Is there a complete gap above band 2 of an orthorhombic lattice with space group Pnnn?

An atom in the infinite continuum has H = −∇² + V with

V = −2.5 sin x sin y − 2.5 sin x sin z + 2.5 cos x cos y cos z.

The coordinates are the phases bᵢ·r of the cell's reciprocal basis, so ∇² = ∂x² + 1.5∂y² + 2∂z², with energies in units of ħ²b₁²/2m. Reciprocal vectors G = (h, j, l) have integer entries, and |G|² = h² + 1.5j² + 2l². Bound Δ = min E₃(k) − max E₂(k), over the whole Brillouin zone of the primitive cell.

Bounds are rounded outwards (lower ones down, upper ones up), and squared distances are rounded up. Percentages and bounds on Δ come from the printed numbers, unless marked “before rounding” or “by slope”.

Term by term V ≥ −(2.5×1 + 2.5×1 + 2.5×1) = −7.5, and subdividing the cell proves V ≥ v = −5.01. Treated as separate oscillators (uncertified), the wells give Δ ≈ 2.7.

well at (in units of π) | per primitive cell | V | curvatures κ | quanta √(2κ) | lowest level
(1/2, 1/2, 1/2) | 2 | −5.00 | 3.75, 5.00, 5.00 | 2.74, 3.16, 3.16 | −0.47

Symmetry and time reversal leave 1/8 of the zone, a polyhedron with corners Γ = (0, 0, 0), X = (1/2, 0, 0), Y = (0, 1/2, 0), Z = (0, 0, 1/2), S = (1/2, 1/2, 0), U = (1/2, 0, 1/2), T = (0, 1/2, 1/2) and R = (1/2, 1/2, 1/2), where |k|² ≤ 9/8. Plane waves up to a cutoff give upper bounds. On the rest H(k) ≥ d(G) = (|G| − |k|max)² − 5.01. If every d exceeds 0.8, subtracting Σ V|G⟩⟨G|V/(d − 0.8) over them (Schur) gives a lower matrix, whose levels below 0.8 are lower bounds at every k. Where a coarse search puts the edges, the two matrices give:

G² up to | waves | least d | E₂ at R | E₃ at T
4.5 | 29 | (√5.5 − 1.06)² − 5.01 ≈ −3.4 | ≤ −0.52, no lower bound | ≤ 0.50, no lower bound
9 | 71 | (√9.5 − 1.06)² − 5.01 ≈ −0.9 | ≤ −0.90, no lower bound | ≤ 0.31, no lower bound
15.5 | 149 | (√16 − 1.06)² − 5.01 ≈ 3.6 | [−1.042, −1.003] | [0.225, 0.247]
23.5 | 273 | (√24 − 1.06)² − 5.01 ≈ 9.7 | [−1.0172, −1.0160] | [0.24012, 0.24084]

With 273 waves, the symmetry points and corners (not all listed) show that Δ ≤ 0.25 + 1.02 = 1.27:

k | levels for V = 0 | lower bands, roughly | E₂ | E₃
Γ | 0, 1 (×2) | −1.3 | [−1.04, −1.03] | [0.34, 0.35]
X | 1/4 (×2), 7/4 (×4) | −1.2 | [−1.18, −1.17] | [0.65, 0.67]
Y | 3/8 (×2), 11/8 (×4) | −1.1 | [−1.15, −1.14] | [0.48, 0.49]
Z | 1/2 (×2), 3/2 (×4) | −1.1 | [−1.11, −1.10] | [0.54, 0.55]
S | 5/8 (×4) | −1.1 | [−1.14, −1.13] | [0.24, 0.25]
R | 9/8 (×8) | −1.1 | [−1.02, −1.01] | [0.27, 0.28]

In between, use that H(k) − |k|² is affine in k. Cut the domain into six cells and freeze the two lowest states of each centre. Their top Ritz value is at least E₂ and convex in k, so the corners prove E₂ ≤ −0.61:

corners | top Ritz value there
Γ, Z, T, R | −0.62, −0.92, −0.89, −0.71
Γ, Z, U, R | −0.64, −0.94, −0.95, −0.69
Γ, Y, T, R | −0.67, −0.96, −0.86, −0.69
Γ, Y, S, R | −0.72, −0.99, −1.00, −0.64
Γ, X, U, R | −0.75, −1.00, −0.90, −0.63
Γ, X, S, R | −0.77, −1.02, −0.97, −0.61

For E₃, cut the domain afresh, and in each cell add to the lower matrix a large multiple of the projector on the centre's two lowest states. That has rank two, so the least eigenvalue μ is still at most E₃. For any point c, μ − |k − c|² is concave in k, so its least value at the corners bounds the whole cell. With rounded entries this gives E₃ ≥ −0.20:

corners | μ there | c | squared distance to c | least difference
Γ, Z, T, R | 0.29, 0.42, 0.10, 0.13 | (0.22, 0.3, 0.3) | 0.37, 0.27, 0.19, 0.22 | −0.09
Γ, Z, U, R | 0.24, 0.42, 0.23, 0.06 | (0.29, 0.29, 0.29) | 0.38, 0.30, 0.26, 0.20 | −0.14
Γ, Y, T, R | 0.26, 0.42, 0.09, 0.14 | (0.2, 0.3, 0.3) | 0.36, 0.28, 0.18, 0.23 | −0.10
Γ, Y, S, R | 0.20, 0.41, 0.15, 0.07 | (0.28, 0.28, 0.28) | 0.36, 0.31, 0.28, 0.22 | −0.16
Γ, X, U, R | 0.17, 0.57, 0.19, 0.02 | (0.28, 0.28, 0.28) | 0.36, 0.33, 0.27, 0.22 | −0.20
Γ, X, S, R | 0.16, 0.54, 0.12, 0.03 | (0.28, 0.28, 0.28) | 0.36, 0.33, 0.28, 0.22 | −0.20

Conversely, E₂ ≥ −1.0172 at R and E₃ ≤ 0.2321 at (1/2, 1/2, 1/8), found by the bisection below, so Δ ≤ 1.2493. The slack is the distance to that, as a share of its size. Now bisect the worst cell repeatedly, each half keeping its parent's bound if that is better. Here the corner values and distances aren't rounded. For comparison, the last column uses only that √(E + 5.01) has slope at most 1 in k, with at least as many cells.

cells | max E₂ ≤ | min E₃ ≥ | Δ ≥ | slack | time | Δ ≥, by slope
6 + 6 | −0.61 | −0.19 | 0.42 | 66% | 0.2 s | −3.98
8 + 8 | −0.63 | −0.15 | 0.48 | 62% | 0.4 s | −3.83
40 + 40 | −0.89 | 0.15 | 1.04 | 17% | 2.6 s | −1.40
200 + 200 | −1.006 | 0.229 | 1.235 | 1.1% | 13 s | −0.34
800 + 200 | −1.0160 | 0.2291 | 1.2451 | 0.34% | 22 s | 0.23

So 1.2451 ≤ Δ ≤ 1.2493, and the gap is complete. Before rounding, the cutoff's uncertainty in the two levels behind the upper bound makes up 42% of this interval. The cells that could still hold the edges are too spread out to locate them. The oscillator estimate is about 2.2 times the gap.

The same proof at other depths gives:

V scaled by | max E₂ | min E₃ | Δ
0.25 | [0.78, 0.81] | [0.70, 0.71] | [−0.11, −0.07]
0.5 | [0.28, 0.30] | [0.65, 0.66] | [0.35, 0.38]
0.75 | [−0.33, −0.32] | [0.49, 0.50] | [0.81, 0.83]
1 | [−1.0172, −1.0160] | [0.2291, 0.2321] | [1.2451, 1.2493]

The gap opens between 0.25 and 0.5 times this depth.